Lowest level of a dodecomino with hard, attractive and free walls

· A B · ·
C D E F G
H I J K L

In the union of these 12 unit squares, a particle has the energy ∫|∇ψ|² + ∮αψ², so that ∂ψ/∂n + αψ = 0 on the boundary. Here α = 0 (free, or Neumann) along the top of C; α = −1 along the top of FG and the right of GL; and α = ∞ (hard, ψ = 0) on every other wall. Bound the lowest eigenvalue λ, in the continuum, and decide its sign. Which shared edges matter most to the lower bound?

Bounds are rounded outwards (lower ones down, upper ones up). Gaps and losses come from the printed numbers.

Along a straight run of squares, the energy per unit probability is at least the lowest level of an interval with the same length and end coefficients.

direction | runs | length | α at the ends | level ≥
along x | AB | 2 | ∞, ∞ | 2.467
along x | CDEFG, HIJKL | 5 | −1, ∞ | −1.000
along y | ADI, BEJ | 3 | ∞, ∞ | 1.096
along y | CH | 2 | 0, ∞ | 0.616
along y | FK, GL | 2 | −1, ∞ | −0.917

No square's two runs are cheaper than F's, so slicing gives λ ≥ −1.917.

From above, try a piecewise bilinear ψ with these corner values:

 ·  0  0  0  ·  ·
 0  0  0  0  7 20
 0  0  0  1  2  7
 0  0  0  0  0  0

Summed over A to L, ∫|∇ψ|² = (0 + 0 + 0 + 0 + 4 + 156 + 1036 + 0 + 0 + 4 + 16 + 184)/6 = 700/3 and ∫ψ² = (0 + 0 + 0 + 0 + 4 + 294 + 3418 + 0 + 0 + 4 + 28 + 268)/36 = 1004/9. The integral of ψ² is 1276/3 where α = −1. So λ ≤ −432/251 ≤ −1.721.

Hersch's method gives each shared edge its own number p, and adds p∫ψ² over that edge to the energy on one side and −p∫ψ² on the other, which changes nothing in total. Each square then separates into intervals with these Robin coefficients at their ends (α at walls), and λ is at least the lowest square's level. The table gives each interval's two coefficients and its ground state, with rounded constants and coordinates measured within the square, and adds up the exact levels, each rounded down.

square | x ends: ground state | y ends: ground state | level ≥
A | (∞, −2.11): sinh(2.04x) | (−0.08, ∞): sin(1.52(1−y)) | −4.161 + 2.304 = −1.857
B | (2.11, ∞): sin(2.31(1−x)) | (−2.71, ∞): sinh(2.68(1−y)) | 5.339 − 7.209 = −1.870
C | (∞, −1.71): sinh(1.57x) | (0.71, 0): cos(0.755(1−y)) | −2.457 + 0.569 = −1.888
D | (1.71, −1.48): sinh(1.47x + 1.3) | (0.2, 0.08): cos(0.520y − 0.37) | −2.156 + 0.270 = −1.886
E | (1.48, −2.15): cosh(2.16x + 0.84) | (1.29, 2.71): sin(1.67(1−y) + 0.55) | −4.669 + 2.802 = −1.867
F | (2.15, −1.08): sinh(0.968x + 0.48) | (1.22, −1): sinh(0.967y + 1.1) | −0.937 − 0.936 = −1.873
G | (1.08, −1): sinh(0.988x + 1.6) | (1.28, −1): sinh(0.959y + 0.97) | −0.976 − 0.920 = −1.896
H | (∞, −1.77): sinh(1.64x) | (∞, −0.71): sin(0.906y) | −2.697 + 0.821 = −1.876
I | (1.77, −1.98): cosh(1.98x + 1.4) | (∞, −0.2): sin(1.43y) | −3.938 + 2.050 = −1.888
J | (1.98, −1.08): sinh(0.983x + 0.54) | (∞, −1.29): sinh(0.960y) | −0.966 − 0.923 = −1.889
K | (1.08, −1.09): cosh(1.09x + 2.6) | (∞, −1.22): sinh(0.831y) | −1.191 − 0.690 = −1.881
L | (1.09, −1): sinh(0.986x + 1.5) | (∞, −1.28): sinh(0.943y) | −0.973 − 0.889 = −1.862

Hence λ ≥ −1.896, set by G. Subdividing tightens this. Each row below uses the optimal p on its grid for the lower bound, and Rayleigh–Ritz with piecewise biquadratic functions for the upper one. The best trial state's kinetic energy is 2.43. Graded parts grow as 1:3:5:… from both ends.

parts per side | numbers p | functions | lower | upper | gap/kinetic energy | time
1 | 16 | 41 | −1.891 | −1.859 | 1.3% | 10 ms
2 equal | 80 | 179 | −1.886 | −1.867 | 0.78% | 30 ms
4 graded | 352 | 743 | −1.8802 | −1.8715 | 0.36% | 60 ms
8 graded | 1472 | 3023 | −1.8770 | −1.8732 | 0.16% | 0.2 s
16 graded | 6016 | 12191 | −1.8755 | −1.8738 | 0.070% | 0.7 s

The attraction pulls λ below zero, which the bilinear trial state is the first to prove.

The undivided squares give −1.891 with optimal p. Here one edge at a time is held at p = 0, a plain Neumann cut, and the others are re-optimized.

edge | size of its best p | λ ≥ | loss
G–L | 1.29 | −2.345 | 0.454
F–G | 1.09 | −2.304 | 0.413
E–F | 2.16 | −1.974 | 0.083
F–K | 1.22 | −1.927 | 0.036
K–L | 1.09 | −1.911 | 0.020
B–E | 2.71 | −1.899 | 0.008
E–J | 1.29 | −1.895 | 0.004
J–K | 1.09 | −1.893 | 0.002
A–B | 2.12 | −1.891 | <0.001
D–E | 1.48 | −1.891 | <0.001
I–J | 1.98 | −1.891 | <0.001
C–D | 1.71 | −1.891 | <0.001
H–I | 1.77 | −1.891 | <0.001
D–I | 0.20 | −1.891 | <0.001

No other edge costs more than the last row. The largest p, 2.71 at B–E, isn't the most needed: its two squares hold 0.2% of the best trial state, and those of G–L hold 90%.